Young-diagram inequalities for the SU(3) J₂–J₃ chain

For each n ∈ ℤ, the site aₙ has three states (colours), P swaps two sites, and

H = Σₙ [P(aₙ, aₙ₊₂) + 2 P(aₙ, aₙ₊₃)].

Bound the ground-state energy per site, e, in exact rationals.

Bounds are rounded outwards (lower ones down, upper ones up). The gap and percentages come from the printed bounds.

Averaged over n, let x = ⟨P(aₙ, aₙ₊₂)⟩ and y = ⟨P(aₙ, aₙ₊₃)⟩, so that e = x + 2y. A block here is two groups of sites, with one coupling inside each and one between them. The sum P(A) of all swaps in a group equals Σ(column − row) over the boxes of its Young diagram, which has at most three rows and is written by row lengths. The swaps across are P(A; B) = P(A ∪ B) − P(A) − P(B), and α⊗β → γ gives the diagrams of A, B and A ∪ B. A block's lowest level is a linear inequality on the means, and a linear program combines these.

Single bonds give x ≥ −1 and y ≥ −1, so e ≥ −1 − 2 = −3. Such blocks of three gain nothing in x and y alone.

Blocks of four sites:
- P(a₁, a₆; a₃, a₄) is least for [11]⊗[2] → [211], at −2 + 1 − 1 = −2, tied with [2]⊗[11] → [211] and [2]⊗[2] → [22], so x + y ≥ −1 (the last optimum had −2).
Then e = (x + y) + y ≥ −1 − 1 = −2. An optimal point is x = 0, y = −1. Such blocks of five or six gain nothing in x and y alone.

All two-group blocks of up to six among seven consecutive sites, with 6 unknowns, stay at −2.

From above, take products of antisymmetrized blocks. A swap is −1 inside one, and between blocks its mean is the chance of equal colours. Periods of 1, 2, 3 and 4 sites were searched.
- Single sites, repeated every four sites: give colour 1 to a₁, a₄, colour 2 to a₂ and colour 3 to a₃. Then x = 0 and y = (1 + 3×0)/4 = 1/4, so e ≤ 1/2 = 0.5.
- Pairs, repeated every four sites: antisymmetrize a₁a₄ in colours {1, 2} and a₃a₆ in colours {1, 3}. Then x = 1/4 and y = (−2×1 + 2×1/4)/4 = −3/8, so e ≤ −1/2 = −0.5.
- Up to three sites: nothing lower was found.

Numerically, weighted clusters of 9 sites certify e ≥ −1.778 (3 s), and a matrix-product state of bond dimension 32 certifies e ≤ −0.990 (2 s). The gap between the rational bounds −2 and −1/2 is 1.50, about 75% of the best upper bound's depth below the infinite-temperature energy of 1.

The matrix-product state has x = 0.058 and y = −0.525 (uncertified).

With coupling J on the y bonds, e = x + Jy. The inequalities above give:

J | optimal x, y | e ≥
0 to 1 | −1, 0 | −1
1 to 4 | 0, −1 | −J